Order of two Bloch levels at M in a hexagonal lattice with space group P6₃mc

A particle in the infinite continuum has H = −∇² + V, with

V = 0.3 C₁ − 0.2 C₂
C₁ = [sin x − sin y − sin(x − y)] sin z
C₂ = sin 2z

The coordinates are the phases bᵢ·r of the cell's reciprocal basis, so ∇² = ∂x² + ∂x∂y + ∂y² + 1.5∂z², with energies in units of ħ²b₁²/2m. Reciprocal vectors G = (h, j, l) have integer entries, and |G|² = h² + hj + j² + 1.5l².

At Bloch vector k = (1/2, 0, 0), sector A is even under (x, y, z) → (−x, −x + y, z + π) and (x, x − y, z). Sector B is even under (x, x − y, z), and odd under (−x, −x + y, z + π). Bound their lowest levels, E_A and E_B, and Δ = E_B − E_A.

Bounds are rounded outwards (lower ones down, upper ones up). Percentages and bounds on Δ come from the printed numbers.

Term by term V ≥ −(0.3×3 + 0.2×1) = −1.1, and subdividing the cell proves V ≥ v = −0.862.

Sector A has symmetrized waves of kinetic energy 0.25, 0.75, 1.75, …, of which 14 are needed.

function | kinetic energy t | mean square
f₁ = cos(x/2) | 0.25 | 1/2
f₂ = cos(x/2 − y) | 0.75 | 1/2
f₃ = cos(3x/2 − y) + cos(x/2 + y) | 1.75 | 1
f₄ = sin(x/2) sin z | 1.75 | 1/4
f₅ = sin(x/2) cos z | 1.75 | 1/4
f₆ = cos(3x/2) | 2.25 | 1/2
f₇ = sin(3x/2 − y) sin z + sin(x/2 + y) sin z | 3.25 | 1/2
f₈ = sin(3x/2) sin z | 3.75 | 1/4
f₉ = cos(x/2) cos 2z | 6.25 | 1/4
f₁₀ = cos(x/2) sin 2z | 6.25 | 1/4
f₁₁ = cos(x/2 − y) cos 2z | 6.75 | 1/4
f₁₂ = cos(3x/2 − y) cos 2z + cos(x/2 + y) cos 2z | 7.75 | 1/2
f₁₃ = cos(3x/2) cos 2z | 8.25 | 1/4
f₁₄ = sin(x/2) cos 3z | 13.75 | 1/4

C₁f₁ = (1/2) f₄ − (1/2) f₇ + (1/2) f₈
C₂f₁ = f₁₀
Vf₁ = 0.15 f₄ − 0.15 f₇ + 0.15 f₈ − 0.2 f₁₀
C₁f₄ = (1/4) f₁ − (1/2) f₂ + (1/4) f₃ − (1/4) f₆ − (1/4) f₉ + (1/2) f₁₁ − (1/4) f₁₂ + (1/4) f₁₃
C₂f₄ = (1/2) f₅ − (1/2) f₁₄
Vf₄ = 0.075 f₁ − 0.15 f₂ + 0.075 f₃ − 0.1 f₅ − 0.075 f₆ − 0.075 f₉ + 0.15 f₁₁ − 0.075 f₁₂ + 0.075 f₁₃ + 0.1 f₁₄

So f₁ has energy θ = 0.25, and squared couplings (after normalization) w₄ = 0.15²/2 = 0.01125, w₇ = 0.15² = 0.0225, w₈ = 0.15²/2 = 0.01125 and w₁₀ = 0.2²/2 = 0.02. Orthogonal to f₁ and f₄, H ≥ t + v ≥ 0.75 − 0.862 = −0.112. So E = −0.137 is a lower bound if the Schur complement of H − E on f₁ and f₄ is nonnegative. Each other function lowers that by at most the product of its couplings over t + v − E, which leaves 1/2 × [[a, b], [b, c]], with
a = 0.387 − 0.0225/2.525 − 0.01125/3.025 − 0.02/5.525 ≥ 0.3707
c = 0.9435 − 0.0225/0.025 − 0.01625/1.025 − 0.005625/1.525 − 0.0028125/5.525 − 0.01125/6.025 − 0.005625/7.025 − 0.0028125/7.525 − 0.005/13.025 ≥ 0.02
b = 0.075
As a > 0 and ac ≥ b², E_A ≥ −0.137. From above, f₁ + u f₄ has energy (0.25 + 0.15 u + 0.875 u²)/(1 + 0.5 u²), and u = −0.1 gives E_A ≤ 0.243.

Sector B starts at t = 0.25, 1.75, 1.75, …, of which 13 are needed.

function | t | mean square
g₁ = sin(x/2) | 0.25 | 1/2
g₂ = sin(3x/2 − y) + sin(x/2 + y) | 1.75 | 1
g₃ = cos(x/2) sin z | 1.75 | 1/4
g₄ = cos(x/2 − y) cos z | 2.25 | 1/4
g₅ = cos(x/2 − y) sin z | 2.25 | 1/4
g₆ = cos(3x/2 − y) sin z + cos(x/2 + y) sin z | 3.25 | 1/2
g₇ = sin(3x/2 − 2y) − sin(x/2 − 2y) | 3.25 | 1
g₈ = cos(3x/2) sin z | 3.75 | 1/4
g₉ = sin(x/2) sin 2z | 6.25 | 1/4
g₁₀ = sin(x/2) cos 2z | 6.25 | 1/4
g₁₁ = sin(3x/2 − y) cos 2z + sin(x/2 + y) cos 2z | 7.75 | 1/2
g₁₂ = sin(3x/2 − 2y) cos 2z − sin(x/2 − 2y) cos 2z | 9.25 | 1/2
g₁₃ = cos(x/2 − y) cos 3z | 14.25 | 1/4

C₁g₁ = (1/2) g₃ − g₅ + (1/2) g₆ − (1/2) g₈
C₂g₁ = g₉
Vg₁ = 0.15 g₃ − 0.3 g₅ + 0.15 g₆ − 0.15 g₈ − 0.2 g₉
C₁g₅ = −(1/2) g₁ + (1/4) g₂ − (1/4) g₇ + (1/2) g₁₀ − (1/4) g₁₁ + (1/4) g₁₂
C₂g₅ = (1/2) g₄ − (1/2) g₁₃
Vg₅ = −0.15 g₁ + 0.075 g₂ − 0.1 g₄ − 0.075 g₇ + 0.15 g₁₀ − 0.075 g₁₁ + 0.075 g₁₂ + 0.1 g₁₃

Here θ = 0.25, and w₃ = 0.15²/2 = 0.01125, w₅ = 0.3²/2 = 0.045, w₆ = 0.15² = 0.0225, w₈ = 0.15²/2 = 0.01125 and w₉ = 0.2²/2 = 0.02. Keeping g₁ and g₅, with E = 0.193 below 1.75 − 0.862:
a = 0.057 − 0.01125/0.695 − 0.0225/2.195 − 0.01125/2.695 − 0.02/5.195 ≥ 0.02253
c = 1.0285 − 0.01125/0.695 − 0.005/1.195 − 0.01125/2.195 − 0.01125/5.195 − 0.005625/6.695 − 0.005625/8.195 − 0.005/13.195 ≥ 0.99893
b = −0.15
As a > 0 and ac ≥ b², E_B ≥ 0.193. From above, g₁ + u g₅ has energy (0.25 − 0.3 u + 1.125 u²)/(1 + 0.5 u²), and u = 0.15 gives E_B ≤ 0.2278.

So far −0.05 ≤ Δ ≤ 0.3648, which leaves the order open. Now let P project on a sector's n functions of least kinetic energy, listed above or not. Ritz's upper bound ignores the rest. Schur's lower bound keeps the couplings to them, but lowers V to −0.862 among them. Aronszajn's lowers W = V + 0.862 ≥ 0 to WP(PWP)⁻¹PW, and also bounds the second level, which Temple's inequality needs.

sector | n | Ritz (upper) | Schur | Aronszajn | Temple | (upper − best lower)/splitting | time
A | 1 | 0.25 | −0.12 | −0.12 | no bound | 1713% | 4 ms
A | 5 | 0.242 | 0.222 | 0.223 | 0.117 | 88% | 4 ms
A | 11 | 0.2307 | 0.2266 | 0.2266 | 0.1846 | 19% | 5 ms
A | 25 | 0.227253 | 0.227206 | 0.227206 | 0.226301 | 0.22% | 6 ms
A | 63 | 0.2272159 | 0.2272096 | 0.2272096 | 0.2270174 | 0.029% | 12 ms
A | 141 | 0.22720999 | 0.22720997 | 0.22720997 | 0.22720970 | 9.3×10⁻⁵% | 38 ms
B | 1 | 0.250 | 0.178 | 0.183 | 0.077 | 310% | 4 ms
B | 4 | 0.243 | 0.185 | 0.190 | 0.153 | 245% | 4 ms
B | 10 | 0.2126 | 0.2040 | 0.2042 | 0.1875 | 39% | 5 ms
B | 23 | 0.20573 | 0.20559 | 0.20559 | 0.20486 | 0.65% | 6 ms
B | 53 | 0.205631 | 0.205602 | 0.205603 | 0.205356 | 0.13% | 10 ms
B | 118 | 0.20560480 | 0.20560451 | 0.20560451 | 0.20559997 | 0.0013% | 29 ms

Hence −0.02160548 ≤ Δ ≤ −0.02160517, and B is lower. Among all the levels at this k (uncertified), E_A is band 2 and E_B is band 1.

First-order perturbation theory gives Δ = 0, missing the splitting. Second order gives 0.25 − 0.01125/1.5 − 0.0225/3 − 0.01125/3.5 − 0.02/6 ≈ 0.2284524 for A, which is provably too high, by about 5.8% of |Δ|. For B it gives 0.25 − 0.01125/1.5 − 0.045/2 − 0.0225/3 − 0.01125/3.5 − 0.02/6 ≈ 0.2059524, which is provably too high, by about 1.6% of |Δ|.

Against E_A ≈ 0.227210, at n = 11 the Ritz value, 0.230699, is 0.003489 too high and the Schur bound, 0.226636, is 0.000574 too low. The omitted part of the state has mean kinetic energy 6.3 and mean potential −0.02 (uncertified), where the bound assumes −0.862. Giving every omitted function the least of their kinetic energies, 4.75, makes the Schur bound 0.224941, which multiplies its error by 4.0. Using the floor −1.1 instead makes the Schur bound 0.226439, which multiplies its error by 1.3.